Temple's bound for an excited level of an electron and 7 charges in a centred trigonal prism

Centre 1 (charge 2) is at (0,0,0); centres 2–4 (charge −0.25) are at height z = 1.8, 2.4 from the z axis, at azimuths 0°, 120° and 240°; centres 5–7 (charge −0.25) are at height z = −1.8, 2.4 from the z axis, at azimuths 0°, 120° and 240°. They are held fixed. An electron in ℝ³, at distances r₁, …, r₇ from them, has H = −½Δ − 2/r₁ + 0.25/r₂ + … + 0.25/r₇ in atomic units. We enclose the lowest level E that transforms like z under D₃h, about the centroid, from a trial function's mean ⟨H⟩ and variance σ².

Bounds are rounded outwards (lower ones down, upper ones up), and gaps come from the printed numbers. Each basis's ⟨H⟩ and Eckart's numerator are rounded up, and ρ and Eckart's denominator down.

The point group D₃h makes the sites within {2–7} equivalent. The distances, which the sums use unrounded, are
site | to 1 | to 2 | to 3 | to 4 | to 5 | to 6 | to 7 | others' charge/distance, summed
1 | 0 | 3 | 3 | 3 | 3 | 3 | 3 | −0.500
2 | 3 | 0 | 4.16 | 4.16 | 3.6 | 5.50 | 5.50 | 0.386

All trial functions below have E's symmetry. If ρ is at most the next level of that symmetry, then ⟨(H−E)(H−ρ)⟩ ≥ 0, so E ≥ ⟨H⟩ − σ²/(ρ − ⟨H⟩) once ⟨H⟩ < ρ. Birman–Schwinger with N Sturmian shells on each of the 7 sites and a bounded tail certifies these floors under the first three such levels:
N | lowest | second | third | time
2 | −0.351 | −0.223 | −0.223 | 20 ms
4 | −0.181 | −0.0801 | −0.0801 | 80 ms
6 | −0.123 | −0.0409 | −0.0409 | 0.1 s
8 | −0.0949 | −0.0283 | −0.0248 | 0.3 s
12 | −0.0713 | −0.0253 | −0.0130 | 1.5 s
14 | −0.06622 | −0.02421 | −0.01249 | 3.1 s
So take ρ = −0.0243.

As a first trial function u, add up
10e^(−0.01rᵢ²) + 8e^(−0.05rᵢ²) + e^(−0.3rᵢ²) for i = 2–4, and its negative for i = 5–7.
With T = −½Δ and V = T − H, normalized u has ⟨T⟩ = 0.03913, ⟨V⟩ = 0.07142, ‖Tu‖² = 0.00324, 2⟨Tu,Vu⟩ = 0.00884 and ⟨V²⟩ = 0.00996. So ⟨H⟩ is in [−0.03230, −0.03229] and σ² = ‖Hu‖² − ⟨H⟩² ≈ 0.00324 − 0.00884 + 0.00996 − 0.00104, from unrounded integrals, is at most 0.00332, which gives E ≥ −0.03230 − 0.00332/0.00799 ≥ −0.448.

Now give each site Gaussians with exponents 0.001×2.5ʲ, j = 0–32 for s, 0–16 for p, 0–7 for d and 2–5 for f, and keep their combinations of that symmetry; the interval integrals take 28 s. Temple uses the Ritz vector, and Lehmann's bound is Temple's maximized over the basis, which grows in j or in angular momentum, whichever gives the smaller σ². The split is the percentage of σ² within 0.4 of a site, from 0.4 to 4, and beyond 4 (uncertified).
basis | size | ⟨H⟩ | σ² ≤ | split | Temple | Lehmann | its gap/(−E)
s, j≤4 | 5 | −0.03200 | 0.00216 | 15/84/1 | −0.3126 | −0.1309 | 182%
s, j≤7 | 8 | −0.03342 | 0.00334 | 7/91/2 | −0.3997 | −0.1171 | 154%
s, j≤11 | 12 | −0.03345 | 0.00335 | 4/94/2 | −0.3996 | −0.1134 | 147%
sp, j≤11 | 48 | −0.05421 | 0.000273 | 92/8/<1 | −0.0634 | −0.0615 | 13%
sp, j≤16 | 68 | −0.05421 | 3.39×10⁻⁵ | 45/54/1 | −0.0554 | −0.0553 | 2.0%
sp, j≤21 | 73 | −0.054215 | 2.10×10⁻⁵ | 11/88/1 | −0.05492 | −0.05487 | 1.2%
spd, j≤21 | 97 | −0.054219 | 8.42×10⁻⁶ | 25/72/3 | −0.05451 | −0.05447 | 0.46%
spd, j≤26 | 102 | −0.054219 | 7.33×10⁻⁶ | 14/83/3 | −0.05447 | −0.05443 | 0.39%
spdf, j≤26 | 122 | −0.054219 | 7.07×10⁻⁶ | 13/84/3 | −0.05446 | −0.05442 | 0.37%
spdf, j≤32 | 128 | −0.054219 | 6.95×10⁻⁶ | 12/85/3 | −0.05446 | −0.05441 | 0.35%
In the last row Temple's bound is 6.95×10⁻⁶/0.0299 ≈ 0.00023 under ⟨H⟩, and beats the Sturmian floor −0.06622.

Raising the top exponent from 24 to 2328 divides σ² by 8.1 and lifts Temple's bound by 0.0080, while the unrounded ⟨H⟩ moves by 5×10⁻⁷. In the row s, j≤11, Lehmann's vector cuts Temple's error, measured from −0.054219, 5.8-fold although only 27% of it is the wanted state; 68% is the last row's second Ritz state, at −0.0196.

Leaving out some of the 128 functions moves the two unrounded bounds as follows:
left out | ⟨H⟩ rises by | Lehmann falls by
j>11 | 5.0×10⁻⁷ | 0.0068
exponents up to 0.0025 | −1.6×10⁻⁸ | 4.8×10⁻⁸
p | 0.011 | 0.054
d | 3.3×10⁻⁶ | 0.00039
f | 2.6×10⁻⁸ | 9.5×10⁻⁶
those on {1} | 0.0089 | 0.053
those on {2–7} | 0.0013 | 0.050

The second level's floor from N = 4, −0.0801, is under E itself and can't serve as ρ. With ρ = −0.0409 from N = 6, Temple's last gap would be 0.00052 in place of 0.00023. Lehmann's method with two levels under ρ = −0.0125 gives E ≥ −0.05436. Its floor for the second level of this symmetry, with the second Ritz value, puts that level in [−0.01975, −0.01958], which is [0.03446, 0.03478] above E. By Eckart's inequality, at most (⟨H⟩ − E)/(ρ − E) ≤ 0.00015/0.0300 ≤ 0.0050 of the last Ritz vector's squared norm lies outside the true state. Altogether −0.05436 ≤ E ≤ −0.054219.